The occupation of 4π in HSiP from density matrices under an energy cap

HSiP is linear, in the order H–Si–P along z. It has Si–H = 1.49 Å and Si–P = 1.96 Å. Ĥ is the Coulomb Hamiltonian of 10 electrons (20 more are frozen) in 9 orbitals: 7σ² 8σ² 9σ² 3π⁴ of Hartree–Fock (RHF) in cc-pVDZ, and the 4 virtual combinations closest to the STO-3G space. Its rounded integrals define a finite-basis problem, not the continuum one. Energies are in mEh, with totals counted from E(RHF) = −630.169 Eh. The Fock levels are 7σ −810 (58% on P), 8σ −639, 9σ −423 (65% on P), 3π −321 (59% on P), 4π 162 (59% on Si), 10σ 203 (39% on Si) and 11σ 670 (55% on Si). Percentages are uncertified weights of orbitals on atoms and, below, of vectors in excitations i → a of the RHF determinant (only the largest are listed).

ψ is the lowest of 1436 ¹A₁ states (in C₂v), and A is the occupation of 4π, the number of electrons in that shell. Operators are projected on these states. Enclose ⟨A⟩ in ψ by semidefinite programs over the 570 elements of the one- and two-electron density matrices, given the electron number N, the spin S and an upper bound U on the energy. Bounds are rounded outwards. Widths are taken from the printed bounds; other table entries, intermediate steps and diagnostics use unrounded values.

The one-electron matrix of A has the rounded eigenvalues 0 (×7), 1 (×2). Filling the unrounded ones from either end with 5 pairs gives A₋ = 0 ≤ A ≤ A₊ = 4. Every state has ⟨O†O⟩ ≥ 0 for O ~ aa (D), a†a† (Q) and a†a (G), and ⟨O†O + OO†⟩ ≥ 0 for aaa (T1) and a†aa (T2). For O ~ a†a that keep its spin and spatial symmetry, the eigenstate ψ also obeys 12 Brillouin equations ⟨[Ĥ, O]⟩ = 0 (B) and, being the lowest, stability, ⟨[O†, [Ĥ, O]]⟩ ≥ 0 (St). So ⟨A⟩ lies between the extremes of A over all density matrices that pass these tests and have ⟨Ĥ⟩ ≤ U; no gap is needed. With U = −96.18, from full CI, verified dual solutions give these intervals, whose widths are in units of 0.137, the distance from RHF's 0 to the uncertified true 0.137:
conditions | largest block | seconds | energy ≥ | ⟨A⟩ | width
D and occupations ≤ 2 | 21 | 0.29 | −3930 | [A₋, A₊] | 29
DQ | 21 | 0.50 | −688 | [0.00, 3.37] | 25
DQG | 33 | 1.3 | −113 | [0.04, 0.39] | 2.6
DQG + B | 33 | 1.3 | −113 | [0.04, 0.39] | 2.6
DQG + T1 + T2 | 245 | 63 | −97.03 | [0.109, 0.181] | 0.53
DQG + T1 + T2 + B | 245 | 64 | −97.03 | [0.109, 0.181] | 0.53

B removes under 3% of the DQG width. It cannot raise the energy bound, since the relaxed set is closed under orbital rotations. T1 and T2 take the distance from that bound to U from 16.82 to 0.85, for which a square-root law predicts a width of 0.35×√(0.85/16.82) ≈ 0.079; it is 0.072. Keeping occupations between 0 and 2, DQG + B gives [0.03, 0.41] without D, [0.02, 0.61] without Q and [0.00, 3.37] without G.

On states of this N and S, with the squares O†O sorted by O's spin, the DQG certificates read, with rounded multipliers, A − 0.04 ⪰ 0.00235(U − Ĥ) + squares, whose mean in ψ includes 53% from singlet G, 18% from triplet G and 8.5% from triplet Q; and 0.39 − A ⪰ 0.00789(U − Ĥ) + squares, whose mean in ψ includes 50% from singlet G, 24% from singlet Q and 18% from triplet G. DQG's extreme one-electron density matrices (uncertified) differ most in:
element | of A | at the minimum | in ψ | at the maximum
4π (one orbital) | 1 | 0.022 | 0.069 | 0.191
3π (one orbital) | 0 | 1.976 | 1.935 | 1.825
9σ | 0 | 1.971 | 1.963 | 1.940
7σ–10σ | 0 | 0.008 | 0.017 | 0.026
The minimum has |⟨[Ĥ, O]⟩| = 6.3 for the rotation of 3π into 4π, and a violated doublet T2 condition, led by a†(8σ) a(8σ) a(10σ). The maximum has |⟨[Ĥ, O]⟩| = 6.4 for the rotation of 3π into 4π, and a violated doublet T2 condition, led by a†(3π) a(3π) a(4π).

Looser caps give these intervals, beside the extremes over genuine states under the same cap:
cap U | all ¹A₁ states (uncertified) | DQG | DQG + B | DQG + B + St
none | – | [A₋, A₊] | [A₋, A₊] | [A₋, A₊]
0 (RHF) | [0.00, 0.84] | [A₋, 0.97] | [A₋, 0.97] | [A₋, 0.97]
−87.7 (CISD) | [0.05, 0.27] | [0.02, 0.45] | [0.02, 0.45] | [0.02, 0.45]
−96.18 (full CI) | [0.1347, 0.1402] | [0.04, 0.39] | [0.04, 0.39] | [0.04, 0.39]